Three lower bounds compared for a well with exponential walls

A particle on the line has H = −d²/dx² + V with V = e^(−2x) − e^(−x) − (1/4)e^x + 4e^(2x) (ħ²/2m = 1). E₀ is its lowest energy. Bound E₀ by a solvable potential, by a factorization and by Temple's inequality.

Bounds are rounded outwards (lower ones down, upper ones up). Gaps, percentages and ratios of misses come from the rounded numbers as printed.

Put y = e^(−x) > 0, so that y′ = −y and V = y² − y − 1/(4y) + 4/y².

The Morse potential V₀ = y² − 3y has levels eₙ = −(1 − n)² for n < 1, and a continuum from 0. Since
  y²(V − V₀ − 55/12) = 2y³ − 55y²/12 − y/4 + 4 = (y − 3/2)²(2y + 5/12) + (y − 7/4)² ≥ 0
min–max gives E₀ ≥ −1 + 55/12 = 43/12.

For real W(x), integrating ‖ψ′ + Wψ‖² by parts gives H = A†A + U, with A = d/dx + W and U = V + W′ − W². As A†A ≥ 0, E₀ ≥ inf U, and a number lies under U if the difference can be written with no negative term. With W = ky + b + a/y, U = (1 − k²)y² − (2bk + k + 1)y − 2ak − b² + (−2ab + a − 1/4)/y + (4 − a²)/y², and inf U is largest near a = 2.00, b = 0.203 and k = −1.00. For W = −y + 1/6 + 2/y,
  W′ = y + 2/y and W² = y² − y/3 − 143/36 + 2/(3y) + 4/y²
  U = y/3 + 143/36 + 13/(12y)
  y(U − 31/6) = y²/3 − 43y/36 + 13/12 = (1/3)(y − 43/24)² + 23/1728 ≥ 0
so E₀ ≥ 31/6 > 5.16.

Let E₁ be the next level. The Morse potential V₀ = y² − 5y has levels eₙ = −(2 − n)² for n < 2, and a continuum from 0. Since
  y²(V − V₀ − 22/3) = 4y³ − 22y²/3 − y/4 + 4 = (y − 5/4)²(4y + 5/2) + (1/6)(y − 3/4)² ≥ 0
min–max gives E₁ ≥ −1 + 22/3 = 19/3. If E₁ ≥ ρ, then (H − E₀)(H − ρ) ≥ 0, so a state of mean energy η < ρ and variance σ² gives Temple's bounds η − σ²/(ρ − η) ≤ E₀ ≤ η.

For ψ = φ = y^(7/2) e^(−2y), (H + 49/4)ψ = (−3y² + 15y − 1/(4y) + 4/y²)φ. Averaging over the normalized φ², ⟨yⁿ⁺¹⟩/⟨yⁿ⟩ = (n + 7)/4, so ⟨1/y⁴⟩ = 32/45, ⟨1/y³⟩ = 8/15, ⟨1/y²⟩ = 8/15, ⟨1/y⟩ = 2/3, ⟨y⟩ = 7/4, ⟨y²⟩ = 7/2, ⟨y³⟩ = 63/8 and ⟨y⁴⟩ = 315/16. Then
  (ψ, (H + 49/4)ψ) = ⟨−3y² + 15y − 1/(4y) + 4/y²⟩ = −21/2 + 105/4 − 1/6 + 32/15 = 1063/60
  ‖(H + 49/4)ψ‖² = ⟨9y⁴ − 90y³ + 225y² + 3y/2 − 63/2 + 120/y + 1/(16y²) − 2/y³ + 16/y⁴⟩ = 2835/16 − 2835/4 + 1575/2 + 21/8 − 63/2 + 80 + 1/30 − 16/15 + 512/45 = 228533/720
so η = −49/4 + 1063/60 = 82/15 and σ² = 228533/720 − (1063/60)² = 529/150. Thus E₀ ≥ 82/15 − (529/150)/(19/3 − 82/15) = 109/78 > 1.39.

So 5.16 ≤ E₀ ≤ 5.47, a gap of 11% of the zero-point energy (2.94). Numerically (uncertified) E₀ ≈ 5.296. On the same scale the lower bounds 3.58, 5.16 and 1.39 miss it by 58%, 4.6% and 133%, and the upper by 5.9%. Here the factorization comes 1.716/0.136 ≈ 13 times closer than the solvable potential.